Handy–Bessis bounds for a linear rotor in the potential −30 cos²θ + 40 cos⁴θ, with M = 0

A linear rigid rotor at an angle θ to a field has H = J² + V, with V = −30 cos²θ + 40 cos⁴θ, in units of its rotational constant. Its angular momentum about the field is M = 0, and J is not truncated. Bound the lowest level of this sector, E₀.

Bounds, including derived ones, are rounded outwards (lower ones down, upper ones up). Widths and widening factors come from the printed numbers.

Let z = cos θ, with a prime for d/dz. The lowest state has no node, so μₜ = ∫zᵗψ dz are the moments of a positive measure. For a test function h, (H − E)h = R with
  R = (z² − 1)h″ + 2zh′ + (40z⁴ − 30z² − E)h.
At E = E₀, ∫Rψ dz = 0. Taking h = zᵗ for even t gives
  40μₜ₊₄ − 30μₜ₊₂ + [t(t + 1) − E]μₜ − t(t − 1)μₜ₋₂ = 0
With μ₀ = 1, in terms of E and μ₂,
  μ₄ = 0.025E + 0.75μ₂
  μ₆ = (8 + 3E + 66μ₂ + 4Eμ₂)/160
  μ₈ = (120 + 5E + 2E² + 750μ₂ + 120Eμ₂)/3200
  μ₁₀ = (−312 + 19E + 12E² + 3906μ₂ + 156Eμ₂ + 8E²μ₂)/12800
  μ₁₂ = (−4040 + 6525E − 98E² + 4E³ + 98430μ₂ − 4480Eμ₂ + 360E²μ₂)/256000

Their Hankel matrix must be positive, also when weighted by 1 − z². For instance,
  μ₄ − μ₂² = 0.025E + 0.75μ₂ − μ₂² ≥ 0
  μ₂μ₆ − μ₄² = (−E² + 80μ₂ − 30Eμ₂ − 240μ₂² + 40Eμ₂²)/1600 ≥ 0
Where that fails, some h has R > 0, which the integral above forbids at E₀. At E = −3.3,
  h = −z⁴ + 0.8z² + 0.6
  h′ = −4z³ + 1.6z
  h″ = −12z² + 1.6
  R = −40z⁸ + 62z⁶ − 23.3z⁴ + 1.44z² + 0.38
R is positive for −1 < z < 1, with minimum 0.065 at z ≈ ±0.553. As h > 0 too, the local energy E + R/h exceeds E, and E₀ > −3.3 (Barta).
At E = −2.55,
  h = z⁸ − 1.1z⁶ − 1.8z⁴ + 1.38z² + 1.085
  h′ = 8z⁷ − 6.6z⁵ − 7.2z³ + 2.76z
  h″ = 56z⁶ − 33z⁴ − 21.6z² + 2.76
  R = 40z¹² − 74z¹⁰ + 35.55z⁸ + 4.195z⁶ − 5.59z⁴ + 0.849z² + 0.00675
R is positive for −1 < z < 1, with minimum 0.0067 at z = 0. Also h > 0, so E₀ > −2.55.
At E = −1.6,
  h = z⁴ − 0.5z² − 0.5
  h′ = 4z³ − z
  h″ = 12z² − 1
  R = 40z⁸ − 50z⁶ + 16.6z⁴ − 0.8z² + 0.2
R is positive for −1 < z < 1, with minimum 0.078 at z ≈ ±0.782. Here h < 0, so the local energy E + R/h is below E, and E₀ < −1.6.
At E = −2.43,
  h = −z⁸ + z⁶ + 2.2z⁴ − 1.57z² − 1.21
  h′ = −8z⁷ + 6z⁵ + 8.8z³ − 3.14z
  h″ = −56z⁶ + 30z⁴ + 26.4z² − 3.14
  R = −40z¹² + 70z¹⁰ − 16.43z⁸ − 28.37z⁶ + 18.046z⁴ − 3.3351z² + 0.1997
R is positive for −1 < z < 1, with minimum 0.0058 at z ≈ ±0.375. Here h < 0, so the local energy E + R/h is below E, and E₀ < −2.43.
The table has the best bounds found as more moments are used, each with an exactly checked h. Diagonalization guides the search for E. The interval's width is relative to the first excitation energy in this sector, E₁ − E₀ ≈ 2.37.

moments up to | largest parity block | E₀ | width | seconds
z⁴ | 2 | [−5.7, 10.1] | 6.7 | 0.05
z⁶ | 2 | [−5.6, 1.4] | 3.0 | 0.05
z⁸ | 3 | [−3.1, −1.8] | 0.55 | 0.05
z¹⁰ | 3 | [−2.89, −2.16] | 0.31 | 0.05
z¹² | 4 | [−2.536, −2.451] | 0.036 | 0.06
z¹⁴ | 4 | [−2.511, −2.489] | 0.0093 | 0.06
z¹⁶ | 5 | [−2.5017, −2.4994] | 9.7×10⁻⁴ | 0.06
z²⁰ | 6 | [−2.500468, −2.500439] | 1.2×10⁻⁵ | 0.07
z²⁴ | 7 | [−2.50045458, −2.50045435] | 9.7×10⁻⁸ | 0.08

With moments up to z¹²: leaving out the matrix weighted by 1 − z² widens the interval to [−2.536, −2.15], by a factor of 4.5.

Perturbation theory about the free rotor multiplies its lowest state by 1 + h₁ + h₂ + …, with
  h₁ = z² − 2z⁴
  h₂ = (696z² + 663z⁴ − 1700z⁶ + 2100z⁸)/1890
Its partial sums, of the terms as rounded, compare with the best bounds on E₀ as follows.

order | energy term | sum | (sum − nearer bound)/(E₁ − E₀)
0 and 1 | −2 | −2.00000 | 0.21
2 | −232/315 ≈ −0.73651 | −2.73651 | −0.10
3 | ≈ 0.39304 | −2.34347 | 0.066
4 | ≈ −0.24484 | −2.58831 | −0.037
5 | ≈ 0.12017 | −2.46814 | 0.014
6 | ≈ −0.02883 | −2.49697 | 0.0015

Let E* be the lowest level for M = 1. With test functions (1 − z²)^(1/2) h,
  R = (z² − 1)h″ + 4zh′ + (40z⁴ − 30z² + 2 − E)h
  40μₜ₊₄ − 30μₜ₊₂ + [(t + 1)(t + 2) − E]μₜ − t(t − 1)μₜ₋₂ = 0
  μ₄ = −0.05 + 0.025E + 0.75μ₂
  μ₆ = (2 + 3E + 42μ₂ + 4Eμ₂)/160
  μ₈ = (150 − 19E + 2E² − 210μ₂ + 120Eμ₂)/3200
At E = −0.78,
  h = z⁸ − 1.67z⁶ − 1.35z⁴ + 1.874z² + 1.352
  h′ = 8z⁷ − 10.02z⁵ − 5.4z³ + 3.748z
  h″ = 56z⁶ − 50.1z⁴ − 16.2z² + 3.748
  R = 40z¹² − 96.8z¹⁰ + 86.88z⁸ − 35.3626z⁶ + 6.407z⁴ − 0.41028z² + 0.01056
R is positive for −1 < z < 1, with minimum 0.0022 at z ≈ ±0.221. Also h > 0, so E* > −0.78.
At E = −0.5,
  h = z⁴ − 0.9z² − 0.57
  h′ = 4z³ − 1.8z
  h″ = 12z² − 1.8
  R = 40z⁸ − 66z⁶ + 34.7z⁴ − 6.15z² + 0.375
R is positive for −1 < z < 1, with minimum 0.028 at z ≈ ±0.367. Here h < 0, so the local energy E + R/h is below E, and E* < −0.5.
Moments up to z²⁴ put E* in [−0.77293649, −0.77293646], and E* − E₀ in [1.72751786, 1.72751812].